Lowest level of a polyomino of 17 squares with repulsive and attractive walls

A B · · C ·
D E F G H ·
I J K L M N
O P Q · · ·

In the union of these 17 unit squares, a particle has the energy ∫|∇ψ|² + ∮αψ², so that ∂ψ/∂n + αψ = 0 on the boundary. Here α = −1.5 along the top of C; and α = 5 on every other wall. Bound the lowest eigenvalue λ, in the continuum, and decide its sign. Where is the coarse lower bound's slack?

Bounds are rounded outwards (lower ones down, upper ones up). Gaps come from the printed numbers.

A constant ψ gives λ ≤ (5×21 − 1.5×1)/17 = 207/34. Along a straight run of squares, the energy per unit probability is at least the lowest level of an interval with the same length and end coefficients.

direction | runs | length | α at the ends | level ≥
along x | AB | 2 | 5, 5 | 1.726
along x | C | 1 | 5, 5 | 5.218
along x | DEFGH | 5 | 5, 5 | 0.338
along x | IJKLMN | 6 | 5, 5 | 0.241
along x | OPQ | 3 | 5, 5 | 0.856
along y | ADIO, BEJP | 4 | 5, 5 | 0.510
along y | CHM | 3 | −1.5, 5 | −2.250
along y | FKQ | 3 | 5, 5 | 0.856
along y | GL | 2 | 5, 5 | 1.726
along y | N | 1 | 5, 5 | 5.218

No square's two runs are cheaper than M's, so slicing gives λ ≥ −2.009.

From above, try a piecewise bilinear ψ with these corner values:

 0  2  0  ·  0  0  ·
 2 10  5  3  1  0  ·
 3 16 18 12  5  1  0
 3 14 16  5  1  0  0
 1  3  3  0  ·  ·  ·

Summed over A to Q, ∫|∇ψ|² = (336 + 336 + 4 + 760 + 604 + 838 + 400 + 84 + 874 + 48 + 580 + 372 + 84 + 4 + 588 + 874 + 844)/6 = 3815/3 and ∫ψ² = (600 + 816 + 4 + 2536 + 5692 + 3664 + 1186 + 150 + 3352 + 9240 + 6136 + 1374 + 150 + 4 + 1266 + 3352 + 1702)/36 = 10306/9. The integral of ψ² is 0 where α = −1.5 and 89 where α = 5. So λ ≤ 7725/5153 ≤ 1.500.

Hersch's method gives each shared edge its own number p, and adds p∫ψ² over that edge to the energy on one side and −p∫ψ² on the other, which changes nothing in total. Each square then separates into intervals with these Robin coefficients at their ends (α at walls), and λ is at least the lowest square's level. The table gives each interval's two coefficients and its ground state, with rounded constants and coordinates measured within the square, and adds up the exact levels, each rounded down.

square | x ends: ground state | y ends: ground state | level ≥
A | (5, −0.38): sin(1.01x + 0.20) | (−0.71, 5): sin(0.549(1−y) + 0.11) | 1.023 + 0.300 = 1.323
B | (0.38, 5): sin(1.52(1−x) + 0.30) | (−1.19, 5): sinh(0.988(1−y) + 0.20) | 2.311 − 0.976 = 1.335
C | (5, 5): sin(2.28x + 0.43) | (−1.49, −1.5): cosh(1.98y − 0.98) | 5.218 − 3.906 = 1.312
D | (5, −0.43): sin(0.960x + 0.19) | (−0.13, 0.71): cos(0.638y + 0.20) | 0.921 + 0.406 = 1.327
E | (0.43, 0.36): cos(0.860x − 0.46) | (−0.19, 1.19): sin(0.758(1−y) + 0.57) | 0.739 + 0.574 = 1.313
F | (−0.36, 0.48): sinh(0.225(1−x) + 0.51) | (−0.2, 5): sin(1.17(1−y) + 0.23) | −0.051 + 1.372 = 1.321
G | (−0.48, 0.67): sinh(0.352(1−x) + 0.58) | (−0.16, 5): sin(1.20(1−y) + 0.24) | −0.124 + 1.446 = 1.322
H | (−0.67, 5): sin(0.628(1−x) + 0.12) | (−0.03, 1.49): sin(0.965(1−y) + 0.57) | 0.394 + 0.931 = 1.325
I | (5, −0.53): sin(0.842x + 0.17) | (0.55, 0.13): cos(0.780y − 0.61) | 0.709 + 0.607 = 1.316
J | (0.53, 0.17): cos(0.797x − 0.59) | (0.56, 0.19): cos(0.824y − 0.60) | 0.635 + 0.678 = 1.313
K | (−0.17, 0.82): cos(0.646x + 0.26) | (0.86, 0.2): cos(0.946y − 0.74) | 0.417 + 0.895 = 1.312
L | (−0.82, 0.87): sinh(0.808(1−x) + 1.6) | (5, 0.16): sin(1.41y + 0.27) | −0.653 + 1.985 = 1.332
M | (−0.87, 2): sinh(0.668(1−x) + 0.35) | (5, 0.03): sin(1.33y + 0.26) | −0.447 + 1.776 = 1.329
N | (−2, 5): sinh(1.97(1−x) + 0.42) | (5, 5): sin(2.28y + 0.43) | −3.866 + 5.218 = 1.352
O | (5, −0.55): sin(0.816x + 0.16) | (5, −0.55): sin(0.816y + 0.16) | 0.665 + 0.665 = 1.330
P | (0.55, 0.19): cos(0.819x − 0.59) | (5, −0.56): sin(0.802y + 0.16) | 0.671 + 0.643 = 1.314
Q | (−0.19, 5): sin(1.18(1−x) + 0.23) | (5, −0.86): sinh(0.260y + 0.052) | 1.391 − 0.068 = 1.323

Hence λ ≥ 1.312, set by C and K. Subdividing tightens this. Each row below uses the optimal p on its grid for the lower bound, and Rayleigh–Ritz with piecewise biquadratic functions for the upper one. The best trial state's kinetic energy is 1.06. Graded parts grow as 1:3:5:… from both ends.

parts per side | numbers p | functions | lower | upper | gap/kinetic energy | time
1 | 23 | 91 | 1.318 | 1.351 | 3.1% | 7 ms
2 equal | 114 | 317 | 1.335 | 1.348 | 1.2% | 10 ms
4 graded | 500 | 1177 | 1.3429 | 1.3466 | 0.35% | 40 ms
8 graded | 2088 | 4529 | 1.34548 | 1.34646 | 0.092% | 0.1 s
16 graded | 8528 | 17761 | 1.34620 | 1.34645 | 0.024% | 0.7 s

The attraction is too weak to pull λ below zero, which the printed certificate is the first to prove.

With undivided squares, the best p makes all 17 levels equal, and their Lagrange multipliers act as probabilities. On the best trial state the 17 inequalities have a total slack of 1.34645 − 1.318 ≈ 0.028. The shares, uncertified, are:

square | multiplier | trial probability | slack
J | 20.7% | 21.5% | 0.7%
K | 15.7% | 15.2% | 25.4%
E | 14.6% | 14.7% | 28.9%
F | 9.3% | 9.2% | 5.8%
I | 7.2% | 7.7% | <0.1%
P | 7.0% | 7.1% | 0.7%
D | 6.0% | 6.1% | 1.0%
L | 4.2% | 3.9% | 9.0%
Q | 3.9% | 3.9% | 8.2%
G | 3.6% | 3.3% | 1.4%
O | 2.4% | 2.5% | <0.1%
B | 2.2% | 2.1% | 12.6%
A | 1.5% | 1.4% | 0.6%
H | 0.8% | 0.7% | 2.9%
M | 0.7% | 0.6% | 0.7%
C | 0.2% | 0.1% | 1.6%
N | <0.1% | <0.1% | 0.5%